Rydberg blockade on a 26-site patch of the honeycomb lattice, at detuning Δ = 0

26 atoms sit on a triangular grid of spacing 1 (dots are empty):
   .   .   .   1   .   .   .
 .   .   .   2   .   3   4
   5   6   .   7   8   .   .
 9   .  10  11   .  12  13
  14  15   .  16  17   .  18
 .   .  19  20   .  21  22
  23  24   .  25   .   .   .
 .   .   .  26   .   .   .
A radius of 1.9 blockades 77 pairs. No such pair may be doubly excited. In units of half the Rabi frequency, H = −Σ σˣᵢ − Δk on the allowed configurations, where k counts excited atoms and Δ = 0. Bound the lowest energy E₀.

Bounds, including those on Hψ/ψ, ⟨k⟩ and the cliques' levels, are rounded outwards (lower ones down, upper ones up). Widths come from the printed bounds.

Keeping the blockade only inside the cliques {1,2,7}, {3,4,8}, {5,9,14}, {6,10,11,15}, {12,16,17,21}, {13,18,22}, {19,23,24}, {20,25,26} enlarges the space, which can only lower the energy. Each clique is then a superatom whose drive grows as √size, with lowest level −√4 = −2 and −√3 > −1.733, so E₀ ≥ −2×2 − 6×1.733 = −14.398.

Off-diagonal elements are ≤ 0, so E₀ ≥ min Hψ/ψ for any ψ > 0 (Barta). The N(k) configurations with k excitations leave at most F(k) atoms free to be excited. Take ψ = 0.55ᵏ. Then Hψ/ψ (last column) is lowest for an excited set that leaves the most free:
k | N | such a set | its free atoms | F | −k/0.55 − 0.55F ≥
0 | 1 | {} | {1…26} | 26 | −14.3
1 | 26 | {1} | {4,5,6,8…26} | 22 | −13.92
2 | 248 | {1,4} | {5,6,9,10,11,12,14…26} | 19 | −14.09
3 | 1118 | {1,4,18} | {5,6,9,10,11,14,15,16,17,19,20,23,24,25,26} | 15 | −13.71
4 | 2564 | {1,4,12,22} | {5,6,9,10,11,14,15,19,20,23,24,25,26} | 13 | −14.43
5 | 3008 | {1,4,12,22,23} | {5,6,9,10,11,15,20,25,26} | 9 | −14.05
6 | 1753 | {1,4,5,15,23,26} | {12,16,17,18,21,22} | 6 | −14.21
7 | 478 | {1,4,9,10,12,22,23} | {20,25,26} | 3 | −14.38
8 | 53 | {1,4,5,11,12,19,22,26} | {} | 0 | −14.55
So this ψ gives E₀ ≥ −14.55. From above, ψ = 0.5ᵏ weights the rows by N×0.25ᵏ ≈ 1, 6.50, 15.5, 17.5, 10.0, 2.94, 0.428, 0.0292, 0.000809. The unrounded weights give ⟨k⟩ ≥ 2.736, so E₀ ≤ −(2/0.5)⟨k⟩ ≤ −10.94.

Now let ψ be any function of k. Barta gives E₀ ≥ −14.1 if every ratio r(k) = ψ(k+1)/ψ(k) has F(k)r(k) ≤ 14.1 − k/r(k−1). Rounding each down:
  r(0) = 14.1/26 → 0.5423
  r(1) = (14.1 − 1/0.5423)/22 → 0.557
  r(2) = (14.1 − 2/0.557)/19 → 0.5531
  r(3) = (14.1 − 3/0.5531)/15 → 0.5784
  r(4) = (14.1 − 4/0.5784)/13 → 0.5526
  r(5) = (14.1 − 5/0.5526)/9 → 0.5613
  r(6) = (14.1 − 6/0.5613)/6 → 0.5684
  r(7) = (14.1 − 7/0.5684)/3 → 0.5949
and finally 14.1 − 8/0.5949 ≈ 0.65 ≥ 0. This is a tridiagonal eigenproblem with squared off-diagonals (k+1)F(k) = 26, 44, 57, 60, 65, 54, 42, 24. Rayleigh's upper bound replaces F(k) by its mean (k+1)N(k+1)/N(k), giving 26, 2²×248/26 ≈ 38.2, 3²×1118/248 ≈ 40.6, 4²×2564/1118 ≈ 36.7, 5²×3008/2564 ≈ 29.3, 6²×1753/3008 ≈ 21.0, 7²×478/1753 ≈ 13.4, 8²×53/478 ≈ 7.10.

Or each excited atom brings its own factor:
atoms | neighbours | factor | true occupation ≈
1, 26 | 1: {2,3,7} | 0.65 | 0.23
4, 23 | 4: {3,8,13} | 0.7 | 0.28
5, 22 | 5: {6,9,10,14} | 0.6 | 0.17
9, 18 | 9: {5,6,14,15} | 0.6 | 0.17
2, 25 | 2: {1,6,7,8,11} | 0.56 | 0.14
3, 24 | 3: {1,4,7,8,12} | 0.56 | 0.08
6, 21 | 6: {2,5,9,10,11,15} | 0.52 | 0.06
13, 14 | 13: {4,8,12,17,18,22} | 0.54 | 0.05
7, 20 | 7: {1,2,3,8,10,11,12,16} | 0.52 | 0.04
8, 19 | 8: {2,3,4,7,11,12,13,17} | 0.45 | 0.04
10, 17 | 10: {5,6,7,11,14,15,16,19} | 0.53 | 0.09
12, 15 | 12: {3,7,8,13,16,17,18,21} | 0.47 | 0.09
11, 16 | 11: {2,6,7,8,10,15,16,17,20} | 0.47 | 0.06
Of the 9249 configurations, none is worse than the first of these three:
  none excited, all free: −2×0.65 − 4×0.56 − 2×0.7 − 4×0.6 − 4×0.52 − 2×0.45 − 2×0.53 − 4×0.47 − 2×0.54 ≥ −14.340
  {1,4,9,11,12,19,22,26} excited, none free: −2/0.65 − 1/0.7 − 2/0.6 − 2/0.47 − 1/0.45 ≥ −14.317
  {1,4,5,11,12,19,22,26} excited, none free: −2/0.65 − 1/0.7 − 2/0.6 − 2/0.47 − 1/0.45 ≥ −14.317
So E₀ ≥ −14.340, against −14.55 with one factor.

Barta's and Rayleigh's bounds, each optimized separately, with parameters counted after symmetry and widths relative to the 11.3194 that driving provably gains:
  ψ(k), from the two tridiagonal eigenvalues (8 parameters): [−14.0974, −10.9827], 28%
  a factor per excited atom (13 parameters): [−14.3099, −11.2416], 27%
  × a function of k (20 parameters, 0.3 s): [−13.1758, −11.2564], 17%
  × a factor per free atom (33 parameters, 0.7 s): [−11.6701, −11.3146], 3.1%
  × pair factors at distance 2 in the blockade graph (90 parameters, 7 s): [−11.4752, −11.3166], 1.4%
  eigenvector (all 9249 configurations): [−11.3195, −11.3194]

Elsewhere ψ(k) gives [−5.45, −4.95] at Δ = −4, [−24.10, −19.48] at Δ = 2 and [−161.20, −160.35] at Δ = 20. For large Δ the ends approach −8Δ − 24/Δ and −8Δ − 7.10/Δ.